Raising a lower bound with cutting planes, one fixed square at a time: one C–H σ bond of isoxazole with its C2–H7 bond stretched to 1.55 Å

Isoxazole (C₃H₃NO, SMILES c1cnoc1, with its heavy atoms numbered from the left), with its C2–H7 bond stretched from 1.07 to 1.55 Å. We keep 2 electrons in 2 atom-centred combinations of RHF/6-31G orbitals, and freeze the other 34. They are 1 = sp(C2→H7), 2 = s(H7).

Let a_p and b_p remove an up and a down electron from orbital p, and E_pq = a_p†a_q + b_p†b_q. Then H = Σ h_pq E_pq + ½ Σ (pq|rs) (E_pq E_rs − δ_qr E_ps) is defined by these rounded integrals, with h_pq = h_qp and (pq|rs) = (qp|rs) = (rs|pq). Any others are set to zero. That can drop small repulsion integrals, apart from their mean field, which we add to h. With that and the rounding, this H is only a model of the active space. Energies are in millihartree.
h11 = −965, h22 = −861, h12 = −223
(11|11) = 743, (11|22) = 397, (22|22) = 715
(12|12) = 10
(11|12) = −11, (22|12) = −3

E₀ is the lowest energy of this finite-basis H for 2 electrons with total spin 0. ⟨H⟩ is linear in the moments γ_pq = ⟨E_pq⟩ and Γ(pq|rs) = ⟨E_pq E_rs⟩ − δ_qr γ_ps, the spin-free one- and two-electron reduced density matrices (RDMs). As H is real, we can take the state to be real, with γ_pq = γ_qp and Γ(pq|rs) = Γ(rs|pq) = Γ(qp|sr). Minimizing ⟨H⟩ over all values of the moments that meet a chosen set of necessary conditions is a semidefinite program, and gives a lower bound (the variational 2-RDM method, or bootstrap).

Our operators are the excitations E_pq, the triplet excitations M_pq = √6 b_p†a_q, the singlet pairs S_pq = b_q a_p + b_p a_q, the triplet pairs T_pq = √6 a_q a_p, the hole pairs S† and T†, and c_p = √2 a_p and c†. The square roots only clear fractions. Averaging a state over all directions of its spin leaves γ and Γ unchanged, so we always do so, for trial states too. Then γ and Γ determine the averages of our operators' products. Normal ordering gives
⟨E_pq†E_rs⟩ = δ_pr γ_qs + Γ(qp|rs)
⟨M_pq†M_rs⟩ = 3δ_pr γ_qs − Γ(qp|rs) − 2Γ(qs|rp)

The N-representability conditions that we impose are:
- Sum rules, two for the number of electrons and one for the total spin: R = Σ γ_pp − 2, R_pq = Σ_r Γ(pq|rr) − γ_pq and V_pq = Σ_r Γ(pr|rq) − γ_pq are zero.
- Box bounds: 0 ≤ γ_pp ≤ 2, 0 ≤ Γ(pp|qq) ≤ 4, and any other γ is within ±1 and Γ within ±2.
- ⟨A†A⟩ ≥ 0 for each single operator A above.
- The square O†O has ⟨O†O⟩ ≥ 0 for every real combination O of the operators in a chosen basis, so that their moment matrix ⟨A†B⟩ is positive semidefinite. It has a block for each type of operator, and the constant 1 counts as type E. Complete blocks give the P (S, T), Q (S†, T†) and G (E, M) conditions. With only two electrons, P alone would already be exact.

This H is small enough to diagonalize, so we do that first. To make a trial state, we take the main kets of the exact lowest state, and optimize and round their amplitudes. This trial state, which we don't normalize, gives an upper bound. In its kets, pq creates the singlet pair a_p†b_q† + a_q†b_p†, and pp creates a_p†b_p†.
ψ = 50|12⟩ + 41|11⟩ + 30|22⟩
Its energy is U ≈ −1747.375, and its correlation energy, counted from the determinant of its most occupied natural orbitals, is 28. The orbitals hold 1.10 and 0.90 electrons. By the gap we mean U minus the lower bound, and by a gain or loss a rise or fall of the lower bound. We also solve with complete blocks beforehand, and use that bound and E₀ to judge our progress and decide when to stop.

We start with an empty basis. The bound is then −1923.0.

Instead of enlarging the basis, we now add cutting planes: single conditions ⟨O†O⟩ ≥ 0, in which O has up to 4 terms with fixed coefficients. The problem is then a linear program. The most violated cut on a few operators is the lowest eigenvector of their moment matrix at the minimizer. We also try 1 − θ times that matrix plus θ times the trial state's, which favours an O that nearly annihilates ψ. The eigenvectors are scaled and rounded to integers.

If the square averages to −v at the minimizer and to s in ψ, then moving the minimizer a fraction v/(v + s) of the way to ψ satisfies the cut. So its gain has the ceiling gap × v/(v + s). At each step we search all the operators, in the basis or not, for small sets that give a violated cut, and shortlist up to ten by cheap estimates that use ψ. We make their cuts for θ = 0, 0.5, 0.8 and 0.95, and discard any that the minimizer satisfies. We try the rest by solving again, and keep the best. Those that we show or work through are picked afterwards: the winner, and a random sample that favours cuts from the same set. Choices are made before rounding, and ties or very near ties are broken arbitrarily. Gains, losses and computed bounds follow from the rounded gaps, so a very small gain or loss shows as zero. Moments, matrix entries, weights and other diagnostics are each rounded from unrounded values, so they can disagree in the last digits, or show as zero when small. Numbers are computed in floating point unless they are called proved. Proved bounds are rounded outwards, and the windows between them come from the printed numbers, as do percentages. By the minimizer we mean the optimal moments, taken near their analytic centre if they aren't unique.

The dual solution is a certificate: it writes ⟨H⟩ as the bound plus nonnegative terms, such as weighted squares. A term's slack is its value in ψ, so the slacks add up to the gap and show where the bound, or ψ, falls short. In a tight certificate, an operator's square can therefore have a large weight only if the operator nearly annihilates ψ. A certificate's split into squares isn't unique, so squares that we quote in different places can come from different splits.

Step 1. The gap is 175.6. We try 18 cuts, and show 5.
The minimizer has Γ(11|12) = 2 (0.54 in ψ; coefficient −22 in ⟨H⟩, counting every term with this moment) and Γ(12|22) = −1 (0.40 in ψ; coefficient −6 in ⟨H⟩). For A = E11, B = E12 and C = E22,
⟨A†A⟩ = γ11 + Γ(11|11) = 1
⟨A†B⟩ = γ12 + Γ(11|12) = 3, ⟨B†B⟩ = γ22 + Γ(12|21) = 2
⟨A†C⟩ = Γ(11|22) = 1, ⟨B†C⟩ = Γ(12|22) = −1, ⟨C†C⟩ = γ22 + Γ(22|22) = 1
In ψ, these entries are 1.55; 1.48, 1.56; 0.66, 0.40, 1.13.
θ | O | ⟨O†O⟩ | in ψ | ceiling | gain
0 | 2A − 2B − C | −19 | 0.7 | 169 | 25.3
0.95 | 5A − 4B − 2C | −95 | 2.2 | 172 | 27.1
0 | E11 − E12 | −3.0 | 0.15 | 167 | 24.0
0 | E11 − E12 − E21 | −9.0 | 1.5 | 151 | 36.0
0 | M21 − M22 | −9.0 | 0.06 | 174 | 24.0
We keep the square of E11 − E12 − E21. The operator E12 − 0.9 E11 takes an electron from the antibonding combination of s(H7) and sp(C2→H7), φ2 − 0.9φ1 (where φ_p is orbital p), which holds only 0.06 electrons. So its square averages to only 0.15 in ψ, against 1.6 for E12 alone.

Step 2. The gap is 139.6. We try 10 cuts, and show 6.
Terms with most slack, taking at most one from each block: 444(1 − γ12) has 28; the square of M21 with weight 10 has 13; the square of M12 with weight 18 has 13.
The minimizer has Γ(12|22) = 1.25 (0.40 in ψ; coefficient −6 in ⟨H⟩) and Γ(11|12) = −0.25 (0.54 in ψ; coefficient −22 in ⟨H⟩). For A = E22, B = E11 and C = E21,
⟨A†A⟩ = γ22 + Γ(22|22) = 1
⟨A†B⟩ = Γ(11|22) = 1, ⟨B†B⟩ = γ11 + Γ(11|11) = 1
⟨A†C⟩ = γ12 + Γ(12|22) = 2.25, ⟨B†C⟩ = Γ(11|12) = −0.25, ⟨C†C⟩ = γ11 + Γ(12|21) = 2
In ψ, these entries are 1.134; 0.66, 1.55; 1.33, 0.54, 1.76.
θ | O | ⟨O†O⟩ | in ψ | ceiling | gain
0 | 3A − 2B − 2C | −20 | 3.9 | 117 | 4.0
0.5 | 3A − 2C − B | −16 | 1.0 | 131 | 4.0
0.95 | 4A − 3C − B | −28 | 1.6 | 132 | 3.8
0 | S11 + S22 | −8.0 | 2.7 | 104 | 4.0
0 | 2 S22 − S12 | −8.0 | 0.05 | 139 | 4.0
0.8 | S11† + S22† | −8.0 | 2.7 | 104 | 4.0
We keep the square of 3 E22 − 2 E11 − 2 E21. The operator E21 − 1.1 E22 takes an electron from the antibonding combination of sp(C2→H7) and s(H7), φ1 − 1.1φ2, which holds only 0.06 electrons. So its square averages to only 0.20 in ψ, against 1.8 for E21 alone.

Step 3. The gap is 135.6. We try 20 cuts, and show 8.
The minimizer has Γ(11|11) = 0 (0.44 in ψ) and Γ(11|22) = 1 (0.66 in ψ). For A = E11, B = E12 and C = E22,
⟨A†A⟩ = γ11 + Γ(11|11) = 1
⟨A†B⟩ = γ12 + Γ(11|12) = 1.75, ⟨B†B⟩ = γ22 + Γ(12|21) = 2
⟨A†C⟩ = Γ(11|22) = 1, ⟨B†C⟩ = Γ(12|22) = 0.25, ⟨C†C⟩ = γ22 + Γ(22|22) = 1
In ψ, these entries are 1.546; 1.477, 1.56; 0.66, 0.396, 1.13.
θ | O | ⟨O†O⟩ | in ψ | ceiling | gain
0 | 2A − B − C | −3.5 | 1.1 | 103 | 44.8
0.5 | 3A − 2B − C | −8.0 | 1.2 | 118 | 49.8
0.8 | 5A − 4B − 2C | −25 | 2.2 | 125 | 55.4
0.95 | 6A − 5B − 2C | −34 | 2.6 | 126 | 55.2
0.5 | 4 E11 − 3 E12 − E21 | −12 | 2.7 | 111 | 20.0
0.95 | 4 M21 − 3 M22 | −27 | 0.2 | 135 | 49.1
0.8 | 3 S11 − 2 S12 | −10 | 0.3 | 132 | 48.7
0.5 | 3 S22† + 2 S12† | −10 | 0.3 | 132 | 48.7
We keep the square of 5 E11 − 4 E12 − 2 E22. The operator E11 − 1.1 E12 takes an electron from the antibonding combination of sp(C2→H7) and s(H7), φ1 − 1.1φ2, which holds only 0.06 electrons. So its square averages to only 0.18 in ψ, against 1.5 for E11 alone.

Step 4. The gap is 80.2. We try 20 cuts, and show 6.
Terms with most slack: the square of E22 − 0.67 E11 − 0.67 E21 with weight 58 has 25; 235(1 − γ12) has 15; the square of E11 − E12 − E21 with weight 5.0 has 7.
The minimizer has γ22 = 0.75 (0.90 in ψ) and γ12 = 1 (0.94 in ψ; coefficient −446 in ⟨H⟩). For A = M12 and B = M11,
⟨A†A⟩ = 3γ22 − 2Γ(11|22) − Γ(12|21) = 0
⟨A†B⟩ = 3γ12 − 3Γ(11|12) = 1.31, ⟨B†B⟩ = 3γ11 − 3Γ(11|11) = 2.26
In ψ, these entries are 0.7123; 1.18718, 1.9786.
θ | O | ⟨O†O⟩ | in ψ | ceiling | gain
0 | 2A − B | −3.0 | 0.08 | 78 | 48.5
0.8 | 5A − 3B | −19 | 0 | 80 | 57.2
0.8 | 3 M11 − 3 M12 + 2 M21 | −35 | 0.4 | 79 | 9.9
0.95 | 5 M12 + 3 M22 | −19 | 0 | 80 | 57.2
0.8 | 5 S22 − 3 S12 | −13 | 0 | 80 | 57.2
0.8 | 3 S11† + 3 S12† + 2 S22† | −24 | 0.3 | 79 | 9.9
We keep the square of 5 M12 − 3 M11. The operator M11 − 1.1 M12 takes an electron from the antibonding combination of sp(C2→H7) and s(H7), φ1 − 1.1φ2, which holds only 0.06 electrons. So its square averages to only 0.23 in ψ, against 2.0 for M11 alone.

Step 5. The gap is 23.01. We try 13 cuts, and show 6.
The minimizer has Γ(12|12) = −0.39 (0.32 in ψ; coefficient 10 in ⟨H⟩) and γ11 = 0.81 (1.10 in ψ). For A = M11, B = M12 and C = M21,
⟨A†A⟩ = 3γ11 − 3Γ(11|11) = 2.13
⟨A†B⟩ = 3γ12 − 3Γ(11|12) = 1.84, ⟨B†B⟩ = 3γ22 − 2Γ(11|22) − Γ(12|21) = 1.44
⟨A†C⟩ = −3Γ(11|12) = −1.16, ⟨B†C⟩ = −3Γ(12|12) = 1.17, ⟨C†C⟩ = 3γ11 − 2Γ(11|22) − Γ(12|21) = 0.31
In ψ, these entries are 1.98; 1.19, 0.71; −1.62, −0.973, 1.33.
θ | O | ⟨O†O⟩ | in ψ | ceiling | gain
0 | A − B + C | −4.5 | 0.35 | 21.3 | 7.45
0.8 | 4A − 3B + 3C | −43 | 0.1 | 23.0 | 8.02
0 | 2 E12 + 2 E21 − 3 | −4.5 | 2.4 | 15.0 | 5.56
0.8 | 5 E11 − 5 E12 − 2 E21 + E22 | −12 | 4.9 | 16.3 | 6.19
0.5 | M12 − M21 + M22 | −4.5 | 0.35 | 21.3 | 7.45
0.5 | S11† + S12† + S22† | −3.0 | 0.23 | 21.4 | 7.45
We keep the square of 4 M11 − 3 M12 + 3 M21. The operator M21 + 1.1 M11 puts an electron into the bonding combination of s(H7) and sp(C2→H7), φ2 + 1.1φ1, which already holds 1.94 electrons. So its square averages to only 0.16 in ψ, against 1.3 for M21 alone.

Step 6. The gap is 14.99. We try 24 cuts, and show 7.
The minimizer has γ11 = 0.81 (1.10 in ψ) and Γ(11|11) = 0.10 (0.44 in ψ). For A = E11, B = E22, C = E12 and D = E21,
⟨A†A⟩ = γ11 + Γ(11|11) = 0.914
⟨A†B⟩ = Γ(11|22) = 0.709, ⟨B†B⟩ = γ22 + Γ(22|22) = 1.668
⟨A†C⟩ = γ12 + Γ(11|12) = 1.388, ⟨B†C⟩ = Γ(12|22) = 0.612, ⟨C†C⟩ = γ22 + Γ(12|21) = 1.90
⟨A†D⟩ = Γ(11|12) = 0.388, ⟨B†D⟩ = γ12 + Γ(12|22) = 1.612, ⟨C†D⟩ = Γ(12|12) = 0.412, ⟨D†D⟩ = γ11 + Γ(12|21) = 1.52
In ψ, these entries are 1.5465; 0.6595, 1.1344; 1.4774, 0.3957, 1.5565; 0.5408, 1.3323, 0.3245, 1.763.
θ | O | ⟨O†O⟩ | in ψ | ceiling | gain
0 | 5A − 4B − 3C + 3D | −9.5 | 3.9 | 10.6 | 1.20
0.5 | 3A − 3B − 2C + 2D | −3.1 | 0.46 | 13.1 | 1.64
0.8 | 8A − 8B − 6C + 5D | −16 | 0.6 | 14.4 | 2.36
0.95 | 5A − 5B − 4C + 3D | −4.5 | 0.02 | 14.9 | 5.81
0 | 3 M21 + 2 M12 | −6.3 | 3.1 | 10.0 | 1.08
0.5 | 4 S22 − 3 S12 | −1.3 | 0.47 | 11.0 | 1.53
0.95 | 13 S11† + 8 S12† | −1.9 | 0.05 | 14.6 | 1.28
We keep the square of 5 E11 − 5 E22 − 4 E12 + 3 E21. To see why E22 and E21 go together, note that E22|22⟩ = E21|12⟩. These kets have amplitudes 30 and 50 in ψ, so they cancel in E22 − 0.6 E21. Its square averages to 0.17 in ψ, against 1.1 for E22 alone.

Step 7. The gap is 9.18. We try 29 cuts, and show 7.
Terms with most slack: 63(1 − γ12) has 4.0; the square of M12 with weight 1.7 has 1.2.
The minimizer has Γ(11|12) = 0.86 (0.54 in ψ; coefficient −22 in ⟨H⟩) and Γ(12|22) = 0.14 (0.40 in ψ; coefficient −6 in ⟨H⟩). For A = M21, B = M11, C = M12 and D = M22,
⟨A†A⟩ = 3γ11 − 2Γ(11|22) − Γ(12|21) = 3.216
⟨A†B⟩ = −3Γ(11|12) = −2.58, ⟨B†B⟩ = 3γ11 − 3Γ(11|11) = 1.39
⟨A†C⟩ = −3Γ(12|12) = −1.155, ⟨B†C⟩ = 3γ12 − 3Γ(11|12) = 0.42, ⟨C†C⟩ = 3γ22 − 2Γ(11|22) − Γ(12|21) = 0
⟨A†D⟩ = 3γ12 − 3Γ(12|22) = 2.582, ⟨B†D⟩ = −Γ(11|22) − 2Γ(12|21) = −1.39, ⟨C†D⟩ = −3Γ(12|22) = −0.42, ⟨D†D⟩ = 3γ22 − 3Γ(22|22) = 1.39
In ψ, these entries are 1.33; −1.6225, 1.98; −0.973, 1.187, 0.71; 1.622, −1.979, −1.19, 1.98.
θ | O | ⟨O†O⟩ | in ψ | ceiling | gain
0 | 3A + 2B + 2C − 2D | −18 | 15 | 5.0 | 3.91
0.5 | 2A + B + C − D | −5.2 | 1.8 | 6.8 | 5.31
0.8 | 5A + 2B + 2C − 2D | −17 | 2.4 | 8.0 | 6.30
0.95 | 11A + 5B − 5D − C | −23 | 0.3 | 9.1 | 8.89
0.5 | 4 E12 − 3 E11 | −6.3 | 3.4 | 6.0 | 5.79
0.95 | 7 M21 − 6 M22 | −9.2 | 0.13 | 9.1 | 8.40
0.95 | 7 S22† + 6 S12† | −6.1 | 0.09 | 9.0 | 8.40
We keep the square of 11 M21 + 5 M11 − 5 M22 − M12. Note that M21|11⟩ = M22|12⟩. These kets have amplitudes 41 and 50 in ψ, so they cancel in M21 − 0.82 M22. Its square averages to 0 in ψ, against 1.3 for M21 alone.

Step 8. The gap is 0.294. We try 24 cuts, and show 8.
Terms with most slack: the square of M21 + 0.45 M11 − 0.45 M22 − 0.09 M12 with weight 47 has 0.11; the square of M11 − 0.75 M12 + 0.75 M21 with weight 10 has 0.08; 1.1(1 − γ12) has 0.07.
The minimizer has γ11 = 0.95 (1.10 in ψ) and Γ(22|22) = 0.43 (0.24 in ψ). For A = M21 and B = M22,
⟨A†A⟩ = 3γ11 − 2Γ(11|22) − Γ(12|21) = 0.9743
⟨A†B⟩ = 3γ12 − 3Γ(12|22) = 1.3615, ⟨B†B⟩ = 3γ22 − 3Γ(22|22) = 1.86555
In ψ, these entries are 1.33043; 1.622477, 1.97863.
θ | O | ⟨O†O⟩ | in ψ | ceiling | gain
0 | 4A − 3B | −0.30 | 0.16 | 0.192 | 0.053
0.5 | 9A − 7B | −1.2 | 0.29 | 0.237 | 0.068
0.8 | 5A − 4B | −0.25 | 0.020 | 0.272 | 0.086
0.95 | 11A − 9B | −0.58 | 0.001 | 0.293 | 0.136
0 | 5 M12 − 4 M11 | −3.3 | 2.0 | 0.183 | 0.043
0.5 | 4 M12 − 2 M11 + M21 | −1.3 | 0.35 | 0.232 | 0.053
0 | 5 S11† + 4 S12† | −2.2 | 1.3 | 0.185 | 0.043
0.95 | 11 S22† + 9 S12† | −0.38 | 0.001 | 0.293 | 0.136
We keep the square of 11 M21 − 9 M22.

Step 9. The gap is 0.158. We try 20 cuts, and show 6.
The minimizer has Γ(11|12) = 0.62 (0.54 in ψ; coefficient −22 in ⟨H⟩) and Γ(11|11) = 0.55 (0.44 in ψ). For A = M21 and B = M11,
⟨A†A⟩ = 3γ11 − 2Γ(11|22) − Γ(12|21) = 1.65162
⟨A†B⟩ = −3Γ(11|12) = −1.8719, ⟨B†B⟩ = 3γ11 − 3Γ(11|11) = 2.1085
In ψ, these entries are 1.33043; −1.622477, 1.97863.
θ | O | ⟨O†O⟩ | in ψ | ceiling | gain
0 | 8A + 7B | −0.63 | 0.38 | 0.099 | 0.079
0.5 | 7A + 6B | −0.40 | 0.13 | 0.119 | 0.095
0.8 | 6A + 5B | −0.14 | 0.013 | 0.145 | 0.116
0.95 | 17A + 14B | −0.44 | 0.007 | 0.156 | 0.125
0.8 | 6 S11 − 5 S12 | −0.10 | 0.008 | 0.146 | 0.116
0.95 | 7 S22 − 5 S11 | −1.8 | 0.01 | 0.157 | 0.095
We keep the square of 17 M21 + 14 M11. Note that M21|11⟩ = −M11|12⟩. These kets have amplitudes 41 and 50 in ψ, so they cancel in M21 + 0.82 M11. Its square averages to 0 in ψ, against 1.3 for M21 alone.

With 9 cuts, the bound is −1747.408 and the gap is 0.033. We stop here, because the gap meets our target of 0.055. We did try 14 more cuts, which would have gained up to 0.002, but we leave them out. These are the cuts' weights in the final certificate, and what each is now worth:
step | gain when added | weight now | loss if removed now
1 | 36.0 | 0 | 0.000
2 | 4.0 | 0 | 0.000
3 | 55.4 | 0 | 0.000
4 | 57.2 | 4.9 | 30.1
5 | 8.02 | 0.12 | 0.465
6 | 5.81 | 0 | 0.000
7 | 8.89 | 0.053 | 0.668
8 | 0.136 | 0.029 | 0.005
9 | 0.125 | 0.29 | 0.125
Putting the cuts' terms into the basis instead (8 more operators), so that the solver can choose the coefficients, leaves a gap of 0.004.

For comparison, we can always take the most violated cut that we find, with θ = 0. To offset the factors √6, we divide the violations in blocks M, T and T† by 3 before comparing them. That gives these cuts and gaps: S11 + S22 → 155.6; S11 − S12 → 131.6; 3 S11 + 3 S22 − 2 S12 → 127.2; S11 − S22 → 73.1; 2 S22 − S12 → 36.4; 2 S11 − S12 → 22.44; 4 S12 − 3 S11 − 3 S22 → 8.63; 3 S22 − 2 S12 → 6.74; 3 S22 − 2 S11 → 3.91. After as many cuts, the search above had 0.033.

Completing every block, which gives all of P, Q and G, would leave a gap of 0.004. Adding the T1 and T2 conditions as well, ⟨O†O + OO†⟩ ≥ 0 for every cubic O, would leave 0.004.

For a proof in whole numbers, we take the conditions that we chose, and leave out operators or split blocks wherever that loses little. We then search for whole numbers near their sum-of-squares certificate for 4000⟨H⟩, by lattice reduction and simulated annealing, having found nothing good enough for 10⟨H⟩, 20⟨H⟩, 40⟨H⟩, 100⟨H⟩, 400⟨H⟩ or 1000⟨H⟩.

Single squares, with |O|² = O†O: 19552|5 M12 − 3 M11|² + 505|4 M11 − 3 M12 + 3 M21|² + 193|11 M21 + 5 M11 − 5 M22 − M12|² + 1196|17 M21 + 14 M11|²
Sum rules: −3494646 R + 1868067 R11 − 81892 R12 + 1444443 R22 + 887780 V11
Subtract the averages of all these from 4000⟨H⟩. For example, these coefficients of 4000⟨H⟩ split as follows:
γ12: −1784000 = −1865520 (single squares) + 81892 (sum rules) − 372 (remainder)
Γ(11|12): −88000 = −6108 (single squares) − 81892 (sum rules)
Γ(12|12): 40000 = 40008 (single squares) − 8 (remainder)
Γ(12|21): 40000 = −847780 (single squares) + 887780 (sum rules)
Γ(12|22): −24000 = 57900 (single squares) − 81892 (sum rules) − 8 (remainder)
The remainder is −6989292 − 372γ12 + 20Γ(11|11) − 8Γ(12|12) − 8Γ(12|22) + 32Γ(22|22), which by the box bounds is at least −6989696.
So E₀ ≥ −6989696/4000. The computed bound was −1747.408, so this shorter proof gives up 0.016.

With the trial state, we have proved −1747.424 ≤ E₀ ≤ −1747.374, a window of 0.050, or 0.18% of ψ's correlation energy. Our earlier diagonalization gave E₀ ≈ −1747.378, so the lower bound is off by 0.046 and the upper by 0.004.